Temple's bound with a proved gap for a 12-site piece of the triangular lattice in the Hubbard model

The sites, with one orbital each, lie on a triangular grid:

     1   2
   3
 4   5       6   7
   8   9  10  11
    12

The 17 nearest-neighbour bonds are 1–2, 3–4–5, 6–7, 8–9–10–11, 1–3, 3–5, 4–8, 5–8, 5–9, 6–10, 6–11, 7–11, 8–12 and 9–12. The Hamiltonian is H = −t Σ hᵢⱼ + U Σ nᵢ↑nᵢ↓, where hᵢⱼ = Σσ (c†ᵢσ cⱼσ + h.c.) hops along a bond. Here t = 1 and U = 2, so energies are in units of t.

With four electrons and total spin 0, this finite lattice model has 1,716 multiplets, with energies E₀ ≤ E₁ ≤ …. We bound E₀ from both sides, using only products of the Hamiltonian with vectors.

Bounds are rounded outwards: lower ones (including Temple's ρ) down, and upper ones (the mean energies) up. Differences and percentages come from the printed numbers.

Temple's inequality says that a state with mean energy m and variance σ² gives E₀ ≥ m − σ²/(ρ − m), provided that m < ρ ≤ E₁. It follows from ⟨(H − E₀)(H − ρ)⟩ ≥ 0. A Ritz value for E₁ is an upper bound, so it can't serve as ρ. But the repulsion is positive, so no level Eⱼ falls as U grows, and at U = 0 all are known. The one-electron levels are −3.2965, −2.5800, −1.6264, −0.8956, −0.2053, 0.3874, 0.5977, 1, 1.2536, 1.3406, 1.9313 and 2.0932. Listing their occupations from the lowest up, the free singlets begin:

level | occupations | energy
E₀ | 22 | −11.7530
E₁ | 211 | −10.7994
E₂ | 121 | −10.0829
E₃ | 2101 | −10.0686
E₄ | 202 | −9.8458
E₅ | 21001 | −9.3783

So ρ = −10.800 is valid at U = 2. The trial states are Lanczos vectors grown from the free ground singlet, which has Σ⟨nᵢ↑nᵢ↓⟩ = 0.0002 + 0.000003 + 0.0110 + 0.0278 + 0.0609 + 2×0.0843 + 0.0293 + 0.0549 + 0.0343 + 0.0483 + 0.0056 ≈ 0.4409, and so m ≈ −11.7530 + 2×0.4409. The tridiagonal matrix begins with −10.87, −2.29, −1.54, 1.98, −1.82 on its diagonal and 1.16, 2.23, 5.72, 4.99 beside it. Lehmann's bound is Temple's for the vector of the same Krylov space that makes it highest. Widths are shares of the 0.171 that m gains in all.

Lanczos steps | m ≥ E₀ | σ² | ρ − m | Temple | width | Lehmann | width
0 | −10.871 | 1.34 | 0.071 | −29.8 | 11070% | −29.8 | 11070%
1 | −11.025 | 0.0862 | 0.225 | −11.41 | 225% | −11.39 | 213%
2 | −11.034 | 0.0352 | 0.234 | −11.19 | 91% | −11.14 | 62%
3 | −11.0385 | 0.00997 | 0.2385 | −11.081 | 25% | −11.068 | 17%
4 | −11.040 | 0.00422 | 0.240 | −11.058 | 11% | −11.051 | 6.4%
6 | −11.0413 | 0.00220 | 0.2413 | −11.0505 | 5.4% | −11.0447 | 2.0%
8 | −11.04182 | 0.000522 | 0.24182 | −11.0440 | 1.3% | −11.04281 | 0.58%
10 | −11.04193 | 0.000112 | 0.24193 | −11.04240 | 0.27% | −11.04217 | 0.14%
12 | −11.0419565 | 0.0000161 | 0.2419565 | −11.042024 | 0.039% | −11.041996 | 0.023%

Taking E₀ ≈ −11.0419565, after one step the upper bound is off by 0.017 and Temple's by 0.37. The inequality allows the admixed states to sit at ρ, 0.242 above E₀, while their typical excitation energy σ²/(m − E₀) is 0.0862/0.017 ≈ 5.1. The numerical E₁ ≈ −10.311 in place of ρ would narrow Temple's last bracket by a factor of 3.02. Temple's last bound is −11.042024, and Lehmann's best gives −11.041996 ≤ E₀ ≤ −11.0419565. This singlet is nondegenerate, with the next at least 0.2419565 higher.